Sharing out the kinetic energy in H₅⁴⁺ as a piece of the triangular lattice

Nuclei 1–5, each of charge 1, are fixed in the xy plane at (0,0), (1,1), (2,0), (3,1) and (5,1), with x in units of 0.4 and y in units of 0.4√3. An electron in ℝ³, at distances r₁, …, r₅ from them, has H = −½Δ − 1/r₁ − … − 1/r₅ in atomic units. How well do fragments of fewer than 5 nuclei bound its ground energy E from below?

Bounds are rounded outwards (lower ones down, upper ones up). Gaps, and the percentages of them closed, come from the printed bounds.

The point group is Cs, and no two sites are equivalent. The distances are
site | to 1 | to 2 | to 3 | to 4 | to 5
1 | 0 | 0.8 | 0.8 | 1.39 | 2.12
2 | 0.8 | 0 | 0.8 | 0.8 | 1.6
3 | 0.8 | 0.8 | 0 | 0.8 | 1.39
4 | 1.39 | 0.8 | 0.8 | 0 | 0.8
5 | 2.12 | 1.6 | 1.39 | 0.8 | 0

If H is an average of Hamiltonians with charges on fewer sites, E is at least the average of their ground energies, since H's ground state is a trial state for each of these fragments. Single atoms do best with charge 5 each and the weights 1/5, 1/5, 1/5, 1/5 and 1/5, which gives E ≥ −12.5. For more sites, a search with linear programs picks weights, and charges in steps of 0.5. Beyond pairs it skips some sets of sites, favouring the most spread out. Pairs are certified in spheroidal coordinates, larger fragments by Birman–Schwinger.

With nearest-neighbour pairs:
−½Δ − 2.5/r₁ − 2.5/r₂ (sites 0.8 apart) ≥ −6.892, weight 1/5
−½Δ − 2.5/r₁ − 2.5/r₃ (sites 0.8 apart) ≥ −6.892, weight 1/5
−½Δ − 2.5/r₂ − 2.5/r₃ (sites 0.8 apart) ≥ −6.892, weight 1/5
−½Δ − 2.5/r₄ − 2.5/r₅ (sites 0.8 apart) ≥ −6.892, weight 2/5
The charges add up: (1/5)(2.5) + (1/5)(2.5) = 1 on {1}; (1/5)(2.5) + (1/5)(2.5) = 1 on {2}; (1/5)(2.5) + (1/5)(2.5) = 1 on {3}; (2/5)(2.5) = 1 on {4}; (2/5)(2.5) = 1 on {5}. So E ≥ −(1/5)(6.892) − (1/5)(6.892) − (1/5)(6.892) − (2/5)(6.892) ≥ −6.892.

With all pairs:
−½Δ − 2.5/r₁ − 2.5/r₄ (sites 1.39 apart) ≥ −5.317, weight 2/5
−½Δ − 2.5/r₂ − 2.5/r₃ (sites 0.8 apart) ≥ −6.892, weight 1/5
−½Δ − 2.5/r₂ − 2.5/r₅ (sites 1.6 apart) ≥ −4.976, weight 1/5
−½Δ − 2.5/r₃ − 2.5/r₅ (sites 1.39 apart) ≥ −5.317, weight 1/5
The charges add up: (2/5)(2.5) = 1 on {1}; (1/5)(2.5) + (1/5)(2.5) = 1 on {2}; (1/5)(2.5) + (1/5)(2.5) = 1 on {3}; (2/5)(2.5) = 1 on {4}; (1/5)(2.5) + (1/5)(2.5) = 1 on {5}. So E ≥ −(2/5)(5.317) − (1/5)(6.892) − (1/5)(4.976) − (1/5)(5.317) ≥ −5.564.

With triples:
−½Δ − 2/r₁ − 1/r₂ − 2/r₄ (sites 0.8, 1.39, 0.8 apart) ≥ −5.247, weight 1/4
−½Δ − 2/r₁ − 1/r₃ − 2/r₄ (sites 0.8, 1.39, 0.8 apart) ≥ −5.247, weight 1/4
−½Δ − 1.5/r₂ − 1.5/r₃ − 2/r₅ (sites 0.8, 1.6, 1.39 apart) ≥ −4.647, weight 1/2
The charges add up: (1/4)(2) + (1/4)(2) = 1 on {1}; (1/4)(1) + (1/2)(1.5) = 1 on {2}; (1/4)(1) + (1/2)(1.5) = 1 on {3}; (1/4)(2) + (1/4)(2) = 1 on {4}; (1/2)(2) = 1 on {5}. So E ≥ −(1/4)(5.247) − (1/4)(5.247) − (1/2)(4.647) ≥ −4.947.

With quadruples:
−½Δ − 1/r₁ − 1.5/r₂ − 1/r₃ − 2/r₅ (sites 0.8, 0.8, 2.12, 0.8, 1.6, 1.39 apart) ≥ −4.960, weight 3/17
−½Δ − 1/r₁ − 1.5/r₂ − 1.5/r₃ − 2/r₅ ≥ −5.758, weight 1/17
−½Δ − 1.5/r₁ − 1.5/r₂ − 1.5/r₄ − 1/r₅ (sites 0.8, 1.39, 2.12, 0.8, 1.6, 0.8 apart) ≥ −5.449, weight 1/17
−½Δ − 2/r₁ − 1/r₂ − 1.5/r₄ − 1.5/r₅ ≥ −5.682, weight 2/17
−½Δ − 1.5/r₁ − 1/r₃ − 1.5/r₄ − 0.5/r₅ (sites 0.8, 1.39, 2.12, 0.8, 1.39, 0.8 apart) ≥ −4.234, weight 5/17
−½Δ − 1.5/r₂ − 1.5/r₃ − 1/r₄ − 0.5/r₅ (sites 0.8, 0.8, 1.6, 0.8, 1.39, 0.8 apart) ≥ −4.794, weight 5/17
The charges add up: (3/17)(1) + (1/17)(1) + (1/17)(1.5) + (2/17)(2) + (5/17)(1.5) = 1 on {1}; (3/17)(1.5) + (1/17)(1.5) + (1/17)(1.5) + (2/17)(1) + (5/17)(1.5) = 1 on {2}; (3/17)(1) + (1/17)(1.5) + (5/17)(1) + (5/17)(1.5) = 1 on {3}; (1/17)(1.5) + (2/17)(1.5) + (5/17)(1.5) + (5/17)(1) = 1 on {4}; (3/17)(2) + (1/17)(2) + (1/17)(1) + (2/17)(1.5) + (5/17)(0.5) + (5/17)(0.5) = 1 on {5}. So E ≥ −(3/17)(4.960) − (1/17)(5.758) − (1/17)(5.449) − (2/17)(5.682) − (5/17)(4.234) − (5/17)(4.794) ≥ −4.859.

All 5 nuclei together, with 10 Sturmian shells each, give −4.7042 ≤ E ≤ −4.6999 in 1.2 s. Gaps are measured from −4.6999.
fragments | site sets tried | lower | gap/(−E) | previous gap closed | added time
atoms | 5 | −12.5 | 166% | – | –
nearest-neighbour pairs | 6 | −6.892 | 47% | 72% | 90 ms
all pairs | 10 | −5.564 | 18% | 61% | 0.2 s
triples | 7 | −4.947 | 5.3% | 71% | 18 s
quadruples | 4 | −4.859 | 3.4% | 36% | 27 s

By weight, the chosen pairs are 1.31 apart, against 1.13 over all 10 pairs. Searching again without one pair takes −5.564 to −5.908 for {1,4}, −5.768 for {2,3}, −5.764 for {2,5} and −5.681 for {3,5}. The pair bound lets each fragment choose its own state, with these uncertified moments:
state | ⟨−½Δ⟩ | ⟨1/r⟩ at 1 | ⟨1/r⟩ at 2 | ⟨1/r⟩ at 3 | ⟨1/r⟩ at 4 | ⟨1/r⟩ at 5
{1,4}, charges 2.5, 2.5 | 2.82 | 1.63 | – | – | 1.63 | –
{2,3}, charges 2.5, 2.5 | 3.76 | – | 2.13 | 2.13 | – | –
{2,5}, charges 2.5, 2.5 | 2.74 | – | 1.54 | – | – | 1.54
{3,5}, charges 2.5, 2.5 | 2.82 | – | – | 1.63 | – | 1.63
all 5 | 1.8 | 1.15 | 1.50 | 1.55 | 1.46 | 0.831
On average they pay 2.99 of kinetic energy for 8.55 of attraction, where the real state pays 1.8 for 6.5.

The nuclei repel by at least 10.04, so the −6.892 from nearest-neighbour pairs, unlike the atoms' bound, puts this geometry above −0.5, the energy of hydrogen and 4 distant bare nuclei.